Four charged spinless bosons on a sphere around a monopole

Four charged spinless bosons move on a continuous sphere of radius R = 0.5 bohr, pierced evenly by four flux quanta (all Landau levels, no Zeeman term). In units of R and ħ²/mR², and with kinetic momenta π, H = Σ½πᵢ² + ΣV over six pairs, with V = 0.5/r along the chord r. E is the lowest level with L = 8.

Bounds are rounded outwards (lower ones down, upper ones up). Gaps come from the printed numbers.

Shells l = 2, 3, 4, 5, … have energies 1, 4, 8, 13, … This symmetry first occurs in the configuration (2)⁴, and has 1, 1, 3, 2, 3, 6, 5, … multiplets at kinetic energies 4, 7, 10, 11, 13, 14, 16, … So r ≤ 2 gives E ≥ 4 + 6 × 0.25 = 5.5.

In Legendre polynomials 1/r = ΣPₖ and r = 4/3 − (4/5)P₁ − (4/21)P₂ − (4/45)P₃ − (4/77)P₄ − … By exchange symmetry and angular momentum J, that state and the first of some other symmetries have these numbers of pairs.
pair | J | ⟨1/r⟩ = ⟨P₀⟩ + ⟨P₁⟩ + … | ⟨r⟩ | L = 8 | L = 6 | L = 5 | L = 0
(2)², symmetric | 0 | 1 − 2/3 + 2/7 − 1/14 + 1/126 = 5/9 | 20/11 | 0 | 0 | 0 | 14/5
(2)², symmetric | 2 | 1 − 1/3 − 3/49 + 2/49 + 1/441 = 286/441 | 2600/1617 | 0 | 15/7 | 3 | 8/7
(2)², symmetric | 4 | 1 + 4/9 + 4/49 + 1/196 + 1/15876 ≈ 1.5312 | 0.96177 | 6 | 27/7 | 3 | 72/35
For L = 8, first order is 4 + 0.5 × (9.1872), so E ≤ 8.594. Bazley's V ≥ Π(ΠV⁻¹Π)⁻¹Π, with Π projecting on this configuration, puts 1/⟨r⟩ for ⟨1/r⟩, giving 4 + 0.5 × (6.2385) ≈ 7.119, but the untouched levels start at 7, so only that much is proved.

Projecting V + c on all products under a kinetic cut leaves the others above cut − 6c. For example 1/(V + 4.8) ≈ 0.190 − 0.0146P₁ − 0.0122P₂ − 0.0105P₃ − … Against Rayleigh–Ritz there, relative to the Coulomb shift 4.07:
cut | multiplets | c | lower | upper | gap | time
10 | 2 | 0.3 | 7.532 | 8.159 | 15% | 9 ms
14 | 10 | 0.9 | 7.737 | 8.121 | 9.4% | 30 ms
17 | 21 | 1.4 | 7.813 | 8.103 | 7.1% | 50 ms
20 | 45 | 1.9 | 7.860 | 8.090 | 5.7% | 0.099 s
25 | 97 | 2.8 | 7.898 | 8.083 | 4.5% | 0.19 s
30 | 211 | 3.6 | 7.923 | 8.077 | 3.8% | 0.53 s
37 | 434 | 4.8 | 7.945 | 8.073 | 3.1% | 1.8 s
At the last cut c = 0 would give 7.829. Altogether 7.945 ≤ E ≤ 8.073. In the trial state's main configurations, the projected (and trial) state has weight 0.901 (0.883) in (2)⁴, 0.093 (0.108) in (2)³(3), 0.002 (0.003) in (2)²(3)², 0.001 (0.002) in (2)³(4) and 0.001 (0.002) in (2)²(3)(4), and its pairs average P₁ ≈ 0.296 (0.285), P₂ ≈ −0.018 (−0.026) and P₃ ≈ −0.020 (−0.023).

The same method encloses those other symmetries' lowest levels.
symmetry | first in | first order | lowest level | against E
L = 6 | (2)⁴ | 4 + 0.5 × (1.3897 + 5.9061) ≈ 7.648 | [7.27, 7.41] | 0.535 to 0.803 below
L = 5 | (2)⁴ | 4 + 0.5 × (1.9456 + 4.5936) ≈ 7.270 | [6.964, 7.062] | 0.883 to 1.109 below
L = 0 | (2)⁴ | 4 + 0.5 × (1.5556 + 0.7412 + 3.1499) ≈ 6.723 | [6.538, 6.626] | 1.319 to 1.535 below